Bounds on the magnetization curve of the spin-1/2 Heisenberg antiferromagnet on a modulated simple cubic lattice, J = (1, 2/3, 1, 1/3)

Spins 1/2 sit on an infinite simple cubic lattice with a periodic pattern of couplings. Its 3D cell has eight sites (A1, A2, B1 to B4, C1, C2), and B2(−1,0,−1) is B2 shifted by (−1,0,−1) cells. Each cell's 24 bonds form four symmetry classes:
class 1, J₁ = 1: A1–B1, A1–B2(−1,0,−1), A2–B3(1,−1,1), A2–B4 (making three-site paths)
class 2, J₂ = 2/3: A1–B3, A1–B3(0,−1,0), A1–B4, A1–B4(0,0,−1), A2–B1, A2–B1(0,0,1), A2–B2, A2–B2(0,−1,0) (making sheets)
class 3, J₃ = 1: B1–C1, B1–C1(0,−1,0), B2–C1, B2–C1(0,0,1), B3–C2, B3–C2(0,0,−1), B4–C2, B4–C2(0,−1,0) (making sheets)
class 4, J₄ = 1/3: B1–C2(1,−1,0), B2–C2, B3–C1, B4–C1(−1,0,0) (making three-site paths)
H = Σ J Sᵢ·Sⱼ − h Σ Sᶻᵢ counts each bond once, with ħ = 1. Bound the ground-state energy per site e at every h ≥ 0, and the field h* at which all spins become polarized.

Decimal bounds and ranges are rounded outwards (lower ends down, upper ends up). Gaps and the trial energy's size come from the rounded bounds.

Let c₁, c₂, c₃, c₄ be the mean of ⟨S·S⟩ over each class, and m that of ⟨Sᶻ⟩, which by site letter is m = (1/4)m(A) + (1/2)m(B) + (1/4)m(C). Then e = (1/2)c₁ + (2/3)c₂ + c₃ + (1/6)c₄ − hm. A piece with total spin T has Tᶻ ≤ T, so any rising line under its levels, plotted against T, is an operator inequality in Tᶻ. Averaged over the piece's symmetry copies, it holds for these means in any state. S₁, S₂, … are a piece's spins as listed, and a sum of spins shares its letter with its quantum number.

The bond A1–B1 has levels −3/4, 1/4 at T = 0, 1, so c₁ ≥ max[−3/4, m(A) + m(B) − 3/4].
The bond A1–B3 likewise gives c₂ ≥ max[−3/4, m(A) + m(B) − 3/4].
The bond B1–C1 likewise gives c₃ ≥ max[−3/4, m(B) + m(C) − 3/4].
The bond B1–C2(1,−1,0) likewise gives c₄ ≥ max[−3/4, m(B) + m(C) − 3/4].
(a) On the five-arm star {B1, A1, A2, C1, A2(0,0,−1), C1(0,−1,0)}, K = S₂+…+S₆ and T = S₁+K give S₁·K = (1/2)T(T+1) − (1/2)K(K+1) − 3/8. Its lowest level for each T is −3/4, −5/4, −7/4, 5/4 at T = 0, 1, 2, 3, and Tᶻ averages to 3m(A) + m(B) + 2m(C). So
  c₁ + 2c₂ + 2c₃ ≥ max[−7/4, 9m(A) + 3m(B) + 6m(C) − 31/4].
(b) On the six-arm star {C1, B1, B2, B3, B1(0,1,0), B2(0,0,−1), B4(1,0,0)}, K = S₂+…+S₇ and T = S₁+K give S₁·K = (1/2)T(T+1) − (1/2)K(K+1) − 3/8. Its lowest level for each T is −1, −3/2, −2, 3/2 at T = 1/2, 3/2, 5/2, 7/2, and Tᶻ averages to 6m(B) + m(C). So
  4c₃ + 2c₄ ≥ max[−2, 21m(B) + (7/2)m(C) − 43/4].
(c) On the square {A1, A2, B1, B4} (opposite corners first), K = S₁+S₂, L = S₃+S₄ and T = K+L give K·L = (1/2)T(T+1) − (1/2)L(L+1) − (1/2)K(K+1). Its lowest level for each T is −2, −1, 1 at T = 0, 1, 2, and Tᶻ averages to 2m(A) + 2m(B). So
  2c₁ + 2c₂ ≥ max[−2, 2m(A) + 2m(B) − 2, 4m(A) + 4m(B) − 3].

Minimizing e under these, with c₁ ≤ 1/4, c₂ ≤ 1/4, c₃ ≤ 1/4, c₄ ≤ 1/4, |m(A)| ≤ 1/2, |m(B)| ≤ 1/2 and |m(C)| ≤ 1/2, gives a broken line:
h | optimal c₁, c₂, c₃, c₄ | optimal m(A), m(B), m(C) | e ≥
0 to 2/3 | −3/4, −1/6, −1/3, −1/3 | 1/12, −1/12, 1/2 | −7/8 − (5/48)h
2/3 to 4/3 | −7/12, −1/4, −1/3, −1/3 | −1/4, 5/12, 0 | −61/72 − (7/48)h
4/3 to 8/3 | −1/4, −5/12, −1/3, −1/3 | −1/12, 5/12, 0 | −19/24 − (3/16)h
8/3 to 14/3 | −1/4, −1/4, −1/3, −1/3 | 4/9, 1/18, 13/36 | −49/72 − (11/48)h
above 14/3 | 1/4, 1/4, 1/4, 1/4 | 1/2, 1/2, 1/2 | 7/12 − (1/2)h
As e is concave in h, and its slope is at least −1/2, only the corners need proof, each by a positive combination of the inequalities:
  h = 0: e = (1/6)c₁ + (1/3)(c₁ + 2c₂ + 2c₃) + (1/6)(2c₃ + c₄) ≥ −1/8 − 7/12 − 1/6 = −7/8
  h = 2/3: e = (1/6)(c₁ − m(A) − m(B)) + (1/9)(c₃ − m(B) − m(C)) + (1/18)(c₄ − m(B) − m(C)) + (1/3)(c₁ + 2c₂ + 2c₃) + (1/9)(2c₃ + c₄) ≥ −1/8 − 1/12 − 1/24 − 7/12 − 1/9 = −17/18
  h = 4/3: e = (1/3)(c₃ − m(B) − m(C)) + (1/6)(c₁ + 2c₂ + 2c₃) + (1/6)(2c₃ + c₄) + (1/3)(c₁ + c₂ − m(A) − m(B)) ≥ −1/4 − 7/24 − 1/6 − 1/3 = −25/24
  h = 8/3: e = (1/6)(c₂ − m(A) − m(B)) + (2/3)(c₃ − m(B) − m(C)) + (1/6)(2c₃ + c₄) + (1/2)(c₁ + c₂ − m(A) − m(B)) ≥ −1/8 − 1/2 − 1/6 − 1/2 = −31/24
  h = 14/3: e = (1/2)(c₁ − m(A) − m(B)) + (2/3)(c₂ − m(A) − m(B)) + (c₃ − m(B) − m(C)) + (1/6)(c₄ − m(B) − m(C)) ≥ −3/8 − 1/2 − 3/4 − 1/8 = −7/4

Trial states give upper bounds. In the cone state the spins have azimuth 0° at A1, 0° at A2, 180° at B1, 180° at B2, 180° at B3, 180° at B4, 0° at C1, 0° at C2 in every cell, and one polar angle θ. So e ≤ −(7/12) sin²θ + (7/12) cos²θ − (1/2)h cos θ, which is least at cos θ = (3/14)h, up to 1.
State 1 has A1, A2, C1 and C2 down and the rest up: c₁ = −1/4, c₂ = −1/4, c₃ = −1/4, c₄ = −1/4 and m = 0, so e ≤ −7/12.
State 2 has all spins up: c₁ = 1/4, c₂ = 1/4, c₃ = 1/4, c₄ = 1/4 and m = 1/2, so e ≤ 7/12 − (1/2)h.

The pieces are added one at a time below. Gaps are relative to 0.583, the size of the trial energy at h = 0. The last column is what the inequalities allow once e is at most the trial energy, before that is rounded.
h | e ≥ from bonds | with (a) | with (b) | with (c) | e ≤ | gap | m over its saturated value
0 | −1.750 | −1.084 | −0.875 | −0.875 | −0.583 (state 1) | 50% | ≤ 0.50
1 | −1.750 | −1.139 | −1.012 | −0.994 | −0.636 (cone) | 61% | ≤ 0.61
2 | −1.750 | −1.306 | −1.213 | −1.167 | −0.797 (cone) | 63% | ≤ 0.72
3 | −1.750 | −1.473 | −1.415 | −1.369 | −1.065 (cone) | 52% | 0.12 to 0.83
4 | −1.750 | −1.639 | −1.616 | −1.598 | −1.440 (cone) | 27% | 0.29 to 0.93

Above h = 14/3 the lower bound equals the polarized state's energy, so h* ≤ 14/3 < 4.667. The cone is lower than that state up to h = 14/3. So h* = 14/3 exactly.